A donor in a parabolic wire

The confinement has ω_x = 0.25 and ω_y = 1. In effective atomic units and without spin, H = ½p² + 0.03125x² + ½y² − 1/r. Enclose E, the lowest level with odd parity under x → −x, odd parity under y → −y and odd parity under z → −z, in the 3D continuum.

Bounds, including intermediate ones, are rounded outwards (lower ones down, upper ones up), and each ε up to which W ≥ 0 is proved is rounded down. Gaps and percentages come from the printed numbers.

Expanded, H = H₀ − 1/r with H₀ = ½p² + 0.03125x² + ½y². Its normal modes have Ω = 0.25 along x, with one quantum of 0.25 for the odd parity; Ω = 1 along y, with one quantum of 1 for the odd parity, and motion along z is free. So its spectrum in the sector starts at E₀ = 1.875.

Dropping the harmonic terms leaves the Coulomb level n = 4, so E ≥ −1/32. Giving 0.085p² to the attraction puts its level n = 4 at −0.03125/0.17. Then H₀ − 0.085p² starts at 1.875·√0.83 ≥ 1.7082. Together, E ≥ 1.5243. From above, the trial function r³ e^(−λr) with nℓ, abs(m) = 4f, 2 has ⟨H⟩ = 0.5λ² − 0.25λ + (255/64)/λ², and λ = 1.7 gives E ≤ 2.3987.

To prove E ≥ ε, show that H − ε has no negative eigenvalue. For a share t of the kinetic energy, write H − ε = [t(p² + λ²)/2 − 1/r] + W. The bracket is diagonal in the Sturmians, which are Coulomb functions with the common exponent λ and ⟨1/r⟩ = 1. Its entries are tλn − 1, with n = radial nodes + ℓ + 1, so only the first few are negative. If W ≥ 0, then W ≥ WP(PWP)⁻¹PW for any projector P (Aronszajn), and with P on a few Sturmians that leaves a finite matrix. For one function φ, with w = ⟨s, Wφ⟩ on each Sturmian s, the determinant changes sign, so that one negative eigenvalue is lifted, if ⟨φ, Wφ⟩ + Σw²/(tλn − 1) < 0. Sturmians left out of a table have w = 0.

Take t = 0.103, λ = 2 and ε = 1.56. Then H₀ − 0.0515p² starts at 1.875·√0.897 ≥ 1.7758. That is at least ε + tλ²/2 = 1.766, so W ≥ 0. For the single Sturmian φ with nℓ, abs(m) = 4f, 2,
  Wφ = [7.176/r − 3.56 + 0.03125x² + ½y²]φ.
The table has each operator's element between s and φ at λ = 1. By scaling, w is their sum with the weights −3.56/2 = −1.78, 0.03125/2³ ≈ 0.0039063 and 0.5/2³ = 0.0625, plus 7.176 for s = φ.
s (nℓ, abs(m)) | overlap | x² | y² | w | tλn − 1 | w²/(tλn − 1)
4f, 2 | 4 | 30 | 30 | 2.048 | −0.176 | −23.83
5f, 2 | −√2 | −45√2/2 | −45√2/2 | 0.4043 | 0.03 | 5.449
6f, 2 | 0 | 15 | 15 | 0.9961 | 0.236 | 4.204
6h, 4 | 0 | 6√15 | −6√15 | −1.362 | 0.236 | 7.860
6h, 2 | 0 | −6√5 | −6√5 | −0.8909 | 0.236 | 3.363
7f, 2 | 0 | −√30/2 | −√30/2 | −0.1819 | 0.442 | 0.07486
7h, 4 | 0 | −3√5 | 3√5 | 0.3931 | 0.442 | 0.3496
7h, 2 | 0 | √15 | √15 | 0.2572 | 0.442 | 0.1497
The last column and ⟨φ, Wφ⟩ = 2.048 add up to −0.33 < 0. That lifts the bracket's only negative entry, so E ≥ 1.56.

Now P takes all Sturmians with n ≤ N. The upper bound is Rayleigh–Ritz's in the same shells, with its own λ, and both are checked in interval arithmetic.
N | functions | λ | t | lower | upper | gap/binding | seconds, given λ
4 | 1 | 1.9 | 0.11 | 1.57 | 2.40 | 4.9 | 0.009
5 | 2 | 1.6 | 0.13 | 1.58 | 2.31 | 4.3 | 0.01
6 | 5 | 2.1 | 0.084 | 1.60 | 1.97 | 2.2 | 0.009
8 | 14 | 2.1 | 0.077 | 1.631 | 1.82 | 1.1 | 0.01
10 | 30 | 2.5 | 0.055 | 1.650 | 1.761 | 0.65 | 0.01
13 | 70 | 2.5 | 0.05 | 1.663 | 1.731 | 0.40 | 0.02
17 | 168 | 2.5 | 0.046 | 1.687 | 1.712 | 0.15 | 0.07
23 | 440 | 2.5 | 0.043 | 1.6983 | 1.7043 | 0.035 | 0.5
The binding energy obeys 0.1707 ≤ E₀ − E ≤ 0.1767, and relative gaps use its lower end. The earlier lower bounds fall short of the best upper one by 1020% (free atom), 105% (shared kinetic energy) and 85% (one-function projection).

Keeping only the lowest angular momenta, at N = 17 and the same λ, with t searched afresh:
max ℓ | its weight in ψ at N = 23 (uncertified) | lower | upper
3 | 0.4144 | 1.56 | 2.28
5 | 0.3066 | 1.606 | 1.93
7 | 0.1582 | 1.638 | 1.81
9 | 0.0715 | 1.651 | 1.756
11 | 0.0302 | 1.668 | 1.731

At N = 17 and λ = 2.5, a small t leaves more Sturmians with tλn < 1, and a large t makes W ≥ 0 fail sooner:
t | 1/(tλ) | W ≥ 0 is proved up to ε = | lower
0.005 | 80.0 | 1.8546 | none found
0.01 | 40.0 | 1.8343 | none found
0.03 | 13.3 | 1.7529 | 1.56
0.046 | 8.70 | 1.6876 | 1.687
0.091 | 4.40 | 1.5032 | 1.503

The best Ritz function's moments (uncertified), with the first trial's in brackets, are ⟨1/r⟩ ≈ 0.251 (0.425), ⟨x²⟩ ≈ 5.42 (2.60), ⟨y²⟩ ≈ 1.49 (2.60) and ⟨z²⟩ ≈ 15.4 (2.60).

Other levels, bounded the same way:
sector | level | lower | upper | level − E ≥ | ≤
even in x, even in y, even in z | 1 | −0.22477 | −0.22474 | −1.92907 | −1.92304
even in x, even in y, odd in z | 1 | 0.36884 | 0.36929 | −1.33546 | −1.32901
odd in x, even in y, even in z | 1 | 0.48167 | 0.48170 | −1.22263 | −1.21660

Varying a factor on the confining frequencies:
factor | E₀ | binding at least | at most
0.3 | 0.5625 | 0.12008 | 0.12037
0.7 | 1.3125 | 0.1542 | 0.1585
1 | 1.875 | 0.1707 | 0.1767